Casimir inequalities for the spin-1 Heisenberg chain of linked isosceles triangles

Each cell n ∈ ℤ has spins aₙ, bₙ and cₙ of length 1 (ħ = 1), and

H = Σₙ [4 (aₙ·bₙ + bₙ·cₙ) + aₙ·cₙ + 6 cₙ·aₙ₊₁].

Bound the ground-state energy per cell, e, in exact rationals by adding angular momenta.

Bounds and percentage ranges are rounded outwards (lower ends down, upper ends up), but a fraction's decimal after ≈ is rounded to the nearest. The gap and percentages come from the printed bounds.

Averaged over n, let x = ⟨aₙ·bₙ + bₙ·cₙ⟩/2, y = ⟨aₙ·cₙ⟩ and z = ⟨cₙ·aₙ₊₁⟩, so that e = 8x + y + 6z. A block here is two groups of spins, with one coupling inside each and one between them. The pairs in a group of total length A add up to [A(A + 1) − Σs(s + 1)]/2, and groups of lengths A ≥ B have a scalar product in [−B(A + 1), AB]. A block's lowest level, averaged over its images under the lattice's symmetries, is a linear inequality on the means, and a linear program combines these.

Single bonds give x ≥ −2, y ≥ −2 and z ≥ −2, so e ≥ −16 − 2 − 12 = −30.

Blocks of three spins:
- With a₁ + c₁ of length 0, 1 or 2, 2 b₁·(a₁ + c₁) + a₁·c₁ is at least 0 − 2 = −2, −4 − 1 = −5 or −6 + 1 = −5, so 4x + y ≥ −5 (the last optimum had −10).
- c₁·(b₁ + a₂) ≥ −1×(2 + 1), so x + z ≥ −3 (was −4).
Then e = (4x + y) + 4(x + z) + 2z ≥ −5 − 12 − 4 = −21. An optimal point is x = −1, y = −1, z = −2. Such blocks of four, five or six gain nothing in x, y and z alone.

Bring in the uncoupled p = ⟨bₙ·aₙ₊₁ + cₙ·bₙ₊₁⟩/2 and q = ⟨aₙ·aₙ₊₁ + cₙ·cₙ₊₁⟩/2, which must cancel in the end:
- With a₁ + b₁ + a₂ of length 0, 1, 2 or 3, 2 c₁·(a₁ + b₁ + a₂) + a₁·b₁ + a₁·a₂ + b₁·a₂ is at least 0 − 3 = −3, −4 − 2 = −6, −6 + 0 = −6 or −8 + 3 = −5, so 3x + 2y + 2z + p + q ≥ −6.
- With a₁ + b₁ of length 0, 1 or 2, −a₂·(a₁ + b₁) + a₁·b₁ is at least 0 − 2 = −2, −1 − 1 = −2 or −2 + 1 = −1, so x − p − q ≥ −2.
Then e = (1/3)(4x + y) + (1/3)(3x + 2y + 2z + p + q) + (16/3)(x + z) + (1/3)(x − p − q) ≥ −5/3 − 2 − 16 − 2/3 = −61/3 ≈ −20.3333. An optimal point is x = −4/3, y = 1/3, z = −5/3, p = 1, q = −1/3.

Bring in the uncoupled r = ⟨cₙ·aₙ₊₂⟩, which must cancel in the end:
- Of the 12 choices of length for c₁ + b₂ + a₃ and a₂ + c₂, 3 (a₂ + c₂)·(c₁ + b₂ + a₃) + c₁·b₂ + c₁·a₃ + b₂·a₃ + 6 a₂·c₂ is least at (0, 0), (2, 1), (3, 1) and (3, 2), the first giving 0 − 3 − 12 = −15, so 6x + 6y + 6z + 2p + 6q + r ≥ −15.
- With b₁ + a₂ of length 0, 1 or 2, 2 c₁·(b₁ + a₂) + b₁·a₂ is at least 0 − 2 = −2, −4 − 1 = −5 or −6 + 1 = −5, so 2x + 2z + p ≥ −5.
- With c₁ + a₂ + b₂ of length 0, 1, 2 or 3, −a₃·(c₁ + a₂ + b₂) + c₁·a₂ + c₁·b₂ + a₂·b₂ is at least 0 − 3 = −3, −1 − 2 = −3, −2 + 0 = −2 or −3 + 3 = 0, so x + z − q − r ≥ −3.
- With c₁ + a₃ of length 0, 1 or 2, −2 b₂·(c₁ + a₃) + c₁·a₃ is at least 0 − 2 = −2, −2 − 1 = −3 or −4 + 1 = −3, so −4p + r ≥ −3.
Then e = (1/2)(4x + y) + (1/12)(6x + 6y + 6z + 2p + 6q + r) + 2(x + z) + (3/2)(2x + 2z + p) + (1/2)(x + z − q − r) + (5/12)(−4p + r) ≥ −5/2 − 5/4 − 6 − 15/2 − 3/2 − 5/4 = −20. An optimal point is x = −3/2, y = 1, z = −3/2, p = 1, q = −1, r = 1.

All two-group blocks of up to six among seven consecutive spins (ordered a₁, b₁, c₁, a₂, …), with 12 unknowns, stay at −20. The uncoupled p, q and r were picked with hindsight, by trying subsets of the means in this program's certificate.

From above, take products of blocks in which two groups at full length are coupled to their least total spin. The projection theorem gives the moments, and a bond between blocks has their product. Periods of 1, 2 and 3 cells were searched.
- Single spins, repeated every two cells: point a₁, c₁, b₂ up and b₁, a₂, c₂ down. Then x = −1, y = 1 and z = −1, so e ≤ −13.
- Pairs, repeated every two cells: couple a₁ with b₁ to a singlet, so that ⟨a₁·b₁⟩ = −2; likewise c₁ with a₂; likewise b₂ with c₂. Then x = (−2×2 + 2×0)/4 = −1, y = 0 and z = (−2 + 0)/2 = −1, so e ≤ −14.
- Up to five spins, repeated every two cells: couple c₁ + b₂ (spin 2) with a₂ to total spin 1, pointing down, so that, for example, ⟨c₁·a₂⟩ = −3/2, ⟨cᶻ₁⟩ = −3/4 and ⟨aᶻ₂⟩ = 1/2; likewise c₂ + b₃ with a₃, pointing up. Then x = (−2×3/2 − 2×9/16)/4 = −33/32, y = 3/8 and z = −3/2, so e ≤ −135/8 = −16.875.

Numerically, locally translation-invariant density matrices on 7 spins certify e ≥ −19.212 (0.4 s for the best cluster tried), and a matrix-product state of bond dimension 32 certifies e ≤ −19.096 (0.6 s). The gap between the rational bounds −20 and −135/8 is 3.13, about 16% of |e| ≈ 19.096. By the numerical bounds, the rational lower bound's own error is 25 to 29% of that gap.

The matrix-product state has x = −1.3077, y = 0.5781, z = −1.5355, p = 0.7635, q = −0.4296 and r = 0.3235 (uncertified). Its excess over −20 is the sum of each inequality's slack times its multiplier:

inequality | slack | multiplier | product
4x + y ≥ −5 | 0.3473 | 1/2 | 0.1737
6x + 6y + 6z + 2p + 6q + r ≥ −15 | 0.6823 | 1/12 | 0.0569
x + z ≥ −3 | 0.1568 | 2 | 0.3136
2x + 2z + p ≥ −5 | 0.0771 | 3/2 | 0.1157
x + z − q − r ≥ −3 | 0.2629 | 1/2 | 0.1315
−4p + r ≥ −3 | 0.2695 | 5/12 | 0.1123

These products, from the rounded means, add up to 0.9037.

With coupling J on the z bonds, e = 8x + y + Jz. Keep to coupled pairs. Other blocks then matter too:
- a₁·c₁ ≤ 1×1, so y ≤ 1.

J | optimal x, y, z | e ≥
0 to 4 | −3/2, 1, −3/2 | −11 − (3/2)J
4 to 16 | −1, −1, −2 | −9 − 2J